A sum of squares for a periodic Anderson model on an infinite chain of linked triangles

The operator cᵢσ removes an electron of spin σ, with nᵢσ = c†ᵢσcᵢσ and nᵢ = nᵢ↑ + nᵢ↓. Summing over both spins, over sites 1, 2 and 3 and over the bonds 1–2, 1–3, 2–3, 3–4, h = −Σ t(c†ᵢσcⱼσ + h.c.) + Σ U nᵢ↑nᵢ↓ + Σ ε nᵢ. The number of particles is free. H is the sum of h over all shifts of the site numbers by multiples of 3. Enclose the ground-state energy per cell, e₀, for
  (a) t = 1 on 1–3, 3 on 2–3 and −2 elsewhere; U = 8 on site 1 and 0 elsewhere; ε = −4 on site 1 and 0 elsewhere
  (b) t = 1; U = 2 on site 1 and 0 elsewhere; ε = −1 on site 1 and 0 elsewhere

Bounds are rounded outwards (lower ones down, upper ones up). Percentages come from the rounded numbers as printed.

(a) The aim is to write the energy as a constant plus squares A†A, whose means cannot be negative. H is unchanged by complex conjugation, ↑ ↔ ↓ and shifts. Average the ground state over the group that these generate, and write ≃ between operators that then have equal means. Then h ≃ −8n₁↑ + 8c†₁↑c₂↑ − 4c†₁↑c₃↑ − 12c†₂↑c₃↑ + 8c†₃↑c₄↑ + 8n₁↑n₁↓. Take
  A₁ = 5c₁↑ + 7c₂↑ − 8c₃↑ − 3c₄↑
    A₁†A₁ = 25n₁↑ + 49n₂↑ + 64n₃↑ + 9n₄↑ + (35c†₁↑c₂↑ − 40c†₁↑c₃↑ − 15c†₁↑c₄↑ − 56c†₂↑c₃↑ − 21c†₂↑c₄↑ + 24c†₃↑c₄↑ + h.c.) ≃ 34n₁↑ + 49n₂↑ + 64n₃↑ + 70c†₁↑c₂↑ − 80c†₁↑c₃↑ − 30c†₁↑c₄↑ − 112c†₂↑c₃↑ − 42c†₂↑c₄↑ + 48c†₃↑c₄↑
  A₂ = 2c₁↑ + 4c₃↑ + 2c₄↑ + 5c₅↑ + 10n₄↓c₄↑
    A₂†A₂ = 4n₁↑ + 16n₃↑ + 4n₄↑ + 25n₅↑ + 140n₄↑n₄↓ + (8c†₁↑c₃↑ + 4c†₁↑c₄↑ + 10c†₁↑c₅↑ + 8c†₃↑c₄↑ + 20c†₃↑c₅↑ + 10c†₄↑c₅↑ + 20n₄↓c†₁↑c₄↑ + 40n₄↓c†₃↑c₄↑ + 50n₄↓c†₄↑c₅↑ + h.c.) ≃ 8n₁↑ + 25n₂↑ + 16n₃↑ + 20c†₁↑c₂↑ + 16c†₁↑c₃↑ + 8c†₁↑c₄↑ + 20c†₁↑c₅↑ + 16c†₃↑c₄↑ + 40c†₃↑c₅↑ + 140n₁↑n₁↓ + 100n₁↑c†₁↓c₂↓ + 40n₄↑c†₁↓c₄↓ + 80n₄↑c†₃↓c₄↓
  A₃ = 2c†₁↑ + 4c†₃↑ − 14c†₄↑ + 5c†₅↑ + 10n₄↓c†₄↑
    A₃†A₃ = 241 − 4n₁↑ − 16n₃↑ − 196n₄↑ − 180n₄↓ − 25n₅↑ + 180n₄↑n₄↓ − (8c†₁↑c₃↑ − 28c†₁↑c₄↑ + 10c†₁↑c₅↑ − 56c†₃↑c₄↑ + 20c†₃↑c₅↑ − 70c†₄↑c₅↑ + 20n₄↓c†₁↑c₄↑ + 40n₄↓c†₃↑c₄↑ + 50n₄↓c†₄↑c₅↑ + h.c.) ≃ 241 − 380n₁↑ − 25n₂↑ − 16n₃↑ + 140c†₁↑c₂↑ − 16c†₁↑c₃↑ + 56c†₁↑c₄↑ − 20c†₁↑c₅↑ + 112c†₃↑c₄↑ − 40c†₃↑c₅↑ + 180n₁↑n₁↓ − 100n₁↑c†₁↓c₂↓ − 40n₄↑c†₁↓c₄↓ − 80n₄↑c†₃↓c₄↓
  A₄ = 7c†₂↑ + 8c†₃↑ − 3c†₄↑
    A₄†A₄ = 122 − 49n₂↑ − 64n₃↑ − 9n₄↑ − (56c†₂↑c₃↑ − 21c†₂↑c₄↑ − 24c†₃↑c₄↑ + h.c.) ≃ 122 − 9n₁↑ − 49n₂↑ − 64n₃↑ − 112c†₂↑c₃↑ + 42c†₂↑c₄↑ + 48c†₃↑c₄↑
Let W = 2A₁†A₁ + A₂†A₂ + A₃†A₃ + 2A₄†A₄, and compare it with the energy term by term:
operator | coefficient in W | in 40h
c†₁↑c₂↑ | 2·70 + 20 + 140 = 300 | 320
c†₁↑c₃↑ | 2·(−80) + 16 − 16 = −160 | −160
c†₂↑c₃↑ | 2·(−112) + 2·(−112) = −448 | −480
c†₃↑c₄↑ | 2·48 + 16 + 112 + 2·48 = 320 | 320
n₁↑n₁↓ | 140 + 180 = 320 | 320
n₁↑ | 2·34 + 8 − 380 + 2·(−9) = −322 | −320
c†₁↑c₄↑ | 2·(−30) + 8 + 56 = 4 | 0
n₂↑ | 2·49 + 25 − 25 + 2·(−49) = 0 | 0
c†₂↑c₄↑ | 2·(−42) + 2·42 = 0 | 0
n₃↑ | 2·64 + 16 − 16 + 2·(−64) = 0 | 0
c†₁↑c₅↑ | 20 − 20 = 0 | 0
n₄↑c†₁↓c₄↓ | 40 − 40 = 0 | 0
c†₃↑c₅↑ | 40 − 40 = 0 | 0
n₄↑c†₃↓c₄↓ | 80 − 80 = 0 | 0
n₁↑c†₁↓c₂↓ | 100 − 100 = 0 | 0
1 | 241 + 2·122 = 485 | 0
So 40h ≃ W − 485 + 2n₁↑ + 20c†₁↑c₂↑ − 4c†₁↑c₄↑ − 32c†₂↑c₃↑. As ⟨W⟩ ≥ 0 and products of n's have means in [0, 1] and the other terms in [−½, ½], e₀ ≥ (−485 − 10 − 2 − 16)/40 = −12.825.

For an upper bound, take the state (unnormalized; a ket lists its sites' occupations 0, ↑, ↓ or 2, and its own creation operators stand in the order of those sites, ↑ before ↓), repeated every three sites:
  2|2↑0⟩ − 6|20↑⟩ − 2|↑20⟩ + |↑↑↓⟩ − 7|↑↓↑⟩ − 2|↑02⟩ + 6|↓↑↑⟩ − 6|02↑⟩ − 2|0↑2⟩ on sites 2, 3 and 4, with ⟨c†₂↑c₃↑⟩ = ⟨c†₂↓c₃↓⟩ = 41/87, ⟨c†₃↑c₄↑⟩ = ⟨c†₃↓c₄↓⟩ = −14/87, ⟨n₄↑n₄↓⟩ = 4/87, ⟨n₄↑⟩ = 55/58, ⟨n₄↓⟩ = 3/58
The blocks are created one after another. Between two of them, hopping has mean 0, and densities are independent. This gives −12·(41/87) + 8·(−14/87) = −604/87 from the hopping, 8·(4/87) = 32/87 from the interaction and −4·(55/58) − 4·(3/58) = −4 from the site terms. So ⟨h⟩ = −920/87 ≤ −10.5747.

Hence −12.825 ≤ e₀ ≤ −10.5747, a gap of 32% of the energy that the trial state gains by hopping (6.943). A ring of 6 sites gives −11.930 (uncertified).

(b) Average as before. Then h ≃ −2n₁↑ − 4c†₁↑c₂↑ − 4c†₁↑c₃↑ − 4c†₂↑c₃↑ − 4c†₃↑c₄↑ + 2n₁↑n₁↓. Take
  A₁ = 2c₁↑ + 2c₂↑ − 5c₃↑ + 4c₄↑
    A₁†A₁ = 4n₁↑ + 4n₂↑ + 25n₃↑ + 16n₄↑ + (4c†₁↑c₂↑ − 10c†₁↑c₃↑ + 8c†₁↑c₄↑ − 10c†₂↑c₃↑ + 8c†₂↑c₄↑ − 20c†₃↑c₄↑ + h.c.) ≃ 20n₁↑ + 4n₂↑ + 25n₃↑ + 8c†₁↑c₂↑ − 20c†₁↑c₃↑ + 16c†₁↑c₄↑ − 20c†₂↑c₃↑ + 16c†₂↑c₄↑ − 40c†₃↑c₄↑
  A₂ = 7c†₁↑ + 3c†₂↑ − 6n₁↓c†₁↑
    A₂†A₂ = 58 − 49n₁↑ − 48n₁↓ − 9n₂↑ + 48n₁↑n₁↓ − (21c†₁↑c₂↑ − 18n₁↓c†₁↑c₂↑ + h.c.) ≃ 58 − 97n₁↑ − 9n₂↑ − 42c†₁↑c₂↑ + 48n₁↑n₁↓ + 36n₁↑c†₁↓c₂↓
  A₃ = 4c†₁↑ + 4c†₂↑ + 5c†₃↑ + 2c†₄↑
    A₃†A₃ = 61 − 16n₁↑ − 16n₂↑ − 25n₃↑ − 4n₄↑ − (16c†₁↑c₂↑ + 20c†₁↑c₃↑ + 8c†₁↑c₄↑ + 20c†₂↑c₃↑ + 8c†₂↑c₄↑ + 10c†₃↑c₄↑ + h.c.) ≃ 61 − 20n₁↑ − 16n₂↑ − 25n₃↑ − 32c†₁↑c₂↑ − 40c†₁↑c₃↑ − 16c†₁↑c₄↑ − 40c†₂↑c₃↑ − 16c†₂↑c₄↑ − 20c†₃↑c₄↑
  A₄ = 7n₁↑ − 11c†₁↑c₂↑ + 5n₁↑n₁↓
    A₄†A₄ = 49n₁↑ + 121n₂↑ + 95n₁↑n₁↓ − 121n₁↑n₂↑ − (77c†₁↑c₂↑ + 55n₁↓c†₁↑c₂↑ + h.c.) ≃ 49n₁↑ + 121n₂↑ − 154c†₁↑c₂↑ + 95n₁↑n₁↓ − 121n₁↑n₂↑ − 110n₁↑c†₁↓c₂↓
Let W = 8A₁†A₁ + 3A₂†A₂ + 8A₃†A₃ + A₄†A₄:
operator | in W | in 120h
c†₁↑c₂↑ | 8·8 + 3·(−42) + 8·(−32) − 154 = −472 | −480
c†₁↑c₃↑ | 8·(−20) + 8·(−40) = −480 | −480
c†₂↑c₃↑ | 8·(−20) + 8·(−40) = −480 | −480
c†₃↑c₄↑ | 8·(−40) + 8·(−20) = −480 | −480
n₁↑n₁↓ | 3·48 + 95 = 239 | 240
n₁↑ | 8·20 + 3·(−97) + 8·(−20) + 49 = −242 | −240
c†₁↑c₄↑ | 8·16 + 8·(−16) = 0 | 0
n₂↑ | 8·4 + 3·(−9) + 8·(−16) + 121 = −2 | 0
c†₂↑c₄↑ | 8·16 + 8·(−16) = 0 | 0
n₃↑ | 8·25 + 8·(−25) = 0 | 0
n₁↑c†₁↓c₂↓ | 3·36 − 110 = −2 | 0
n₁↑n₂↑ | −121 | 0
1 | 3·58 + 8·61 = 662 | 0
So 120h ≃ W − 662 + 2n₁↑ + 2n₂↑ − 8c†₁↑c₂↑ + n₁↑n₁↓ + 121n₁↑n₂↑ + 2n₁↑c†₁↓c₂↓. Thus e₀ ≥ (−662 − 4 − 1)/120 = −667/120 ≥ −5.5584.

For an upper bound, take the state, repeated every three sites:
  4|200⟩ + 5|↑↓0⟩ + 5|↑0↓⟩ − 5|↓↑0⟩ − 5|↓0↑⟩ + 4|020⟩ + 4|0↑↓⟩ − 4|0↓↑⟩ + 4|002⟩ on sites 1, 2 and 3, with ⟨c†₁↑c₂↑⟩ = ⟨c†₁↓c₂↓⟩ = ⟨c†₁↑c₃↑⟩ = ⟨c†₁↓c₃↓⟩ = 1/3, ⟨c†₂↑c₃↑⟩ = ⟨c†₂↓c₃↓⟩ = 19/60, ⟨n₁↑n₁↓⟩ = 4/45, ⟨n₁↑⟩ = ⟨n₁↓⟩ = 11/30
This gives −8·(1/3) − 4·(19/60) = −59/15 from the hopping, 2·(4/45) = 8/45 from the interaction and −2·(11/30) = −11/15 from the site terms. So ⟨h⟩ = −202/45 ≤ −4.4888.

Hence −5.5584 ≤ e₀ ≤ −4.4888, a gap of 27% of the energy that the trial state gains by hopping (3.933). A ring of 6 sites gives −4.720.